Pair creation of bosons on a graph of six sites and six bonds

The a are boson annihilation operators. Enclose the lowest eigenvalue E₀ of
  (a) H = 9a₁†a₁ + 9a₂†a₂ + 9a₃†a₃ + 9a₄†a₄ + 10a₅†a₅ + 10a₆†a₆ + (a₁a₂ + a₂a₃ + a₂a₄ + a₂a₅ + a₂a₆ + 3a₅a₆ + h.c.)
  (b) H = 7a₁†a₁ + 7a₂†a₂ + 7a₃†a₃ + 7a₄†a₄ + 9a₅†a₅ + 9a₆†a₆ + (a₁a₂ + a₂a₃ + a₂a₄ + a₂a₅ + a₂a₆ + 3a₅a₆ + h.c.)
  (c) H = 9a₁†a₁ + 9a₂†a₂ + 9a₃†a₃ + 9a₄†a₄ + 9a₅†a₅ + 11a₆†a₆ + (2a₁a₂ + 2a₂a₃ + 2a₂a₄ + 2a₂a₅ + 3a₂a₆ − 2a₅a₆ + h.c.)

Bounds are rounded outwards (lower ones down, upper ones up). Percentages come from the rounded numbers as printed.

(a) Write |A|² for A†A, and share each pair term between the squares of its two sites:
  |16a₁ + a₂†|² = 1 + 256a₁†a₁ + a₂†a₂ + (16a₁a₂ + h.c.)
  |a₁† + 16a₂ + a₃† + a₄† + a₅† + a₆†|² = 5 + a₁†a₁ + 256a₂†a₂ + a₃†a₃ + a₄†a₄ + a₅†a₅ + a₆†a₆ + (16a₁a₂ + a₃†a₁ + a₄†a₁ + a₅†a₁ + a₆†a₁ + 16a₂a₃ + 16a₂a₄ + 16a₂a₅ + 16a₂a₆ + a₄†a₃ + a₅†a₃ + a₆†a₃ + a₅†a₄ + a₆†a₄ + a₆†a₅ + h.c.)
  |a₂† + 16a₃|² = 1 + a₂†a₂ + 256a₃†a₃ + (16a₂a₃ + h.c.)
  |a₂† + 16a₄|² = 1 + a₂†a₂ + 256a₄†a₄ + (16a₂a₄ + h.c.)
  |a₂† + 18a₅ + 3a₆†|² = 10 + a₂†a₂ + 324a₅†a₅ + 9a₆†a₆ + (18a₂a₅ + 3a₆†a₂ + 54a₅a₆ + h.c.)
  |a₂† + 3a₅† + 18a₆|² = 10 + a₂†a₂ + 9a₅†a₅ + 324a₆†a₆ + (3a₅†a₂ + 18a₂a₆ + 54a₅a₆ + h.c.)
Subtracting these from H with weights 1/32, 1/32, 1/32, 1/32, 1/36, 1/36 leaves R, where
  288R = −232 + 279a₁†a₁ + 245a₂†a₂ + 279a₃†a₃ + 279a₄†a₄ + 207a₅†a₅ + 207a₆†a₆ − (9a₃†a₁ + 9a₄†a₁ + 9a₅†a₁ + 9a₆†a₁ + 24a₅†a₂ + 24a₆†a₂ + 9a₄†a₃ + 9a₅†a₃ + 9a₆†a₃ + 9a₅†a₄ + 9a₆†a₄ + 9a₆†a₅ + h.c.).
Its quadratic part is diagonally dominant, hence nonnegative, so E₀ ≥ −29/36 ≥ −0.8056.

For an upper bound, take (16 − a₁†a₂† − a₂†a₃† − a₂†a₄† − a₂†a₅† − a₂†a₆† − 2a₅†a₆†)|0⟩. With amplitudes v₀ and vᵢⱼ, pair couplings g and frequencies ω, the energy is 2v₀Σ gᵢⱼvᵢⱼ + Σ (ωᵢ + ωⱼ)vᵢⱼ² over the squared norm. So ⟨H⟩ = [32·(−11) + 18 + 18 + 18 + 19 + 19 + 20·4]/265 = −36/53 ≤ −0.6792.

Hence −0.8056 ≤ E₀ ≤ −0.6792, a gap of 19% of the trial energy's depth below the vacuum (at 0). Numerically (uncertified) E₀ ≈ −0.7422, so the lower bound has 50% of the slack.

(b) Take
  |12a₁ + a₂†|² = 1 + 144a₁†a₁ + a₂†a₂ + (12a₁a₂ + h.c.)
  |a₁† + 12a₂ + a₃† + a₄† + a₅† + a₆†|² = 5 + a₁†a₁ + 144a₂†a₂ + a₃†a₃ + a₄†a₄ + a₅†a₅ + a₆†a₆ + (12a₁a₂ + a₃†a₁ + a₄†a₁ + a₅†a₁ + a₆†a₁ + 12a₂a₃ + 12a₂a₄ + 12a₂a₅ + 12a₂a₆ + a₄†a₃ + a₅†a₃ + a₆†a₃ + a₅†a₄ + a₆†a₄ + a₆†a₅ + h.c.)
  |a₂† + 12a₃|² = 1 + a₂†a₂ + 144a₃†a₃ + (12a₂a₃ + h.c.)
  |a₂† + 12a₄|² = 1 + a₂†a₂ + 144a₄†a₄ + (12a₂a₄ + h.c.)
  |a₂† + 16a₅ + 3a₆†|² = 10 + a₂†a₂ + 256a₅†a₅ + 9a₆†a₆ + (16a₂a₅ + 3a₆†a₂ + 48a₅a₆ + h.c.)
  |a₂† + 3a₅† + 16a₆|² = 10 + a₂†a₂ + 9a₅†a₅ + 256a₆†a₆ + (3a₅†a₂ + 16a₂a₆ + 48a₅a₆ + h.c.)
Subtracting these from H with weights 1/24, 1/24, 1/24, 1/24, 1/32, 1/32 leaves R, where
  96R = −92 + 92a₁†a₁ + 78a₂†a₂ + 92a₃†a₃ + 92a₄†a₄ + 65a₅†a₅ + 65a₆†a₆ − (4a₃†a₁ + 4a₄†a₁ + 4a₅†a₁ + 4a₆†a₁ + 9a₅†a₂ + 9a₆†a₂ + 4a₄†a₃ + 4a₅†a₃ + 4a₆†a₃ + 4a₅†a₄ + 4a₆†a₄ + 4a₆†a₅ + h.c.).
Its quadratic part is diagonally dominant, hence nonnegative, so E₀ ≥ −23/24 ≥ −0.9584.

For an upper bound, take (14 − a₁†a₂† − a₂†a₃† − a₂†a₄† − a₂†a₅† − a₂†a₆† − 2a₅†a₆†)|0⟩. So ⟨H⟩ = [28·(−11) + 14 + 14 + 14 + 16 + 16 + 18·4]/205 = −162/205 ≤ −0.7902.

Hence −0.9584 ≤ E₀ ≤ −0.7902, a gap of 21% of the trial energy's depth below the vacuum (at 0). Numerically E₀ ≈ −0.8710, so the lower bound has 52% of the slack.

(c) Take
  |8a₁ + a₂†|² = 1 + 64a₁†a₁ + a₂†a₂ + (8a₁a₂ + h.c.)
  |2a₁† + 16a₂ + 2a₃† + 2a₄† + 2a₅† + 3a₆†|² = 25 + 4a₁†a₁ + 256a₂†a₂ + 4a₃†a₃ + 4a₄†a₄ + 4a₅†a₅ + 9a₆†a₆ + (32a₁a₂ + 4a₃†a₁ + 4a₄†a₁ + 4a₅†a₁ + 6a₆†a₁ + 32a₂a₃ + 32a₂a₄ + 32a₂a₅ + 48a₂a₆ + 4a₄†a₃ + 4a₅†a₃ + 6a₆†a₃ + 4a₅†a₄ + 6a₆†a₄ + 6a₆†a₅ + h.c.)
  |a₂† + 8a₃|² = 1 + a₂†a₂ + 64a₃†a₃ + (8a₂a₃ + h.c.)
  |a₂† + 8a₄|² = 1 + a₂†a₂ + 64a₄†a₄ + (8a₂a₄ + h.c.)
  |a₂† + 8a₅ − a₆†|² = 2 + a₂†a₂ + 64a₅†a₅ + a₆†a₆ + (8a₂a₅ − a₆†a₂ − 8a₅a₆ + h.c.)
  |3a₂† − 2a₅† + 20a₆|² = 13 + 9a₂†a₂ + 4a₅†a₅ + 400a₆†a₆ − (6a₅†a₂ − 60a₂a₆ + 40a₅a₆ + h.c.)
Subtracting these from H with weights 1/8, 1/32, 1/8, 1/8, 1/8, 1/40 leaves R, where
  160R = −277 + 140a₁†a₁ + 44a₂†a₂ + 140a₃†a₃ + 140a₄†a₄ + 124a₅†a₅ + 95a₆†a₆ − (20a₃†a₁ + 20a₄†a₁ + 20a₅†a₁ + 30a₆†a₁ − 24a₅†a₂ − 20a₆†a₂ + 20a₄†a₃ + 20a₅†a₃ + 30a₆†a₃ + 20a₅†a₄ + 30a₆†a₄ + 30a₆†a₅ + h.c.).
The quadratic part of 160R is (4/11)|11a₂ + 6a₅ + 5a₆|² + (5/7)|14a₁ − 2a₃ − 2a₄ − 2a₅ − 3a₆|² + (20/21)|12a₃ − 2a₄ − 2a₅ − 3a₆|² + (4/3)|10a₄ − 2a₅ − 3a₆|² + (648/11)|−a₅ + a₆|² + 40|a₅|², so E₀ ≥ −277/160 ≥ −1.7313.

For an upper bound, take (9 − a₁†a₂† − a₂†a₃† − a₂†a₄† − a₂†a₅† − a₂†a₆† + a₅†a₆†)|0⟩. So ⟨H⟩ = [18·(−13) + 18 + 18 + 18 + 18 + 20 + 20]/87 = −122/87 ≤ −1.4022.

Hence −1.7313 ≤ E₀ ≤ −1.4022, a gap of 23% of the trial energy's depth below the vacuum (at 0). Numerically E₀ ≈ −1.6735, so the upper bound has 82% of the slack.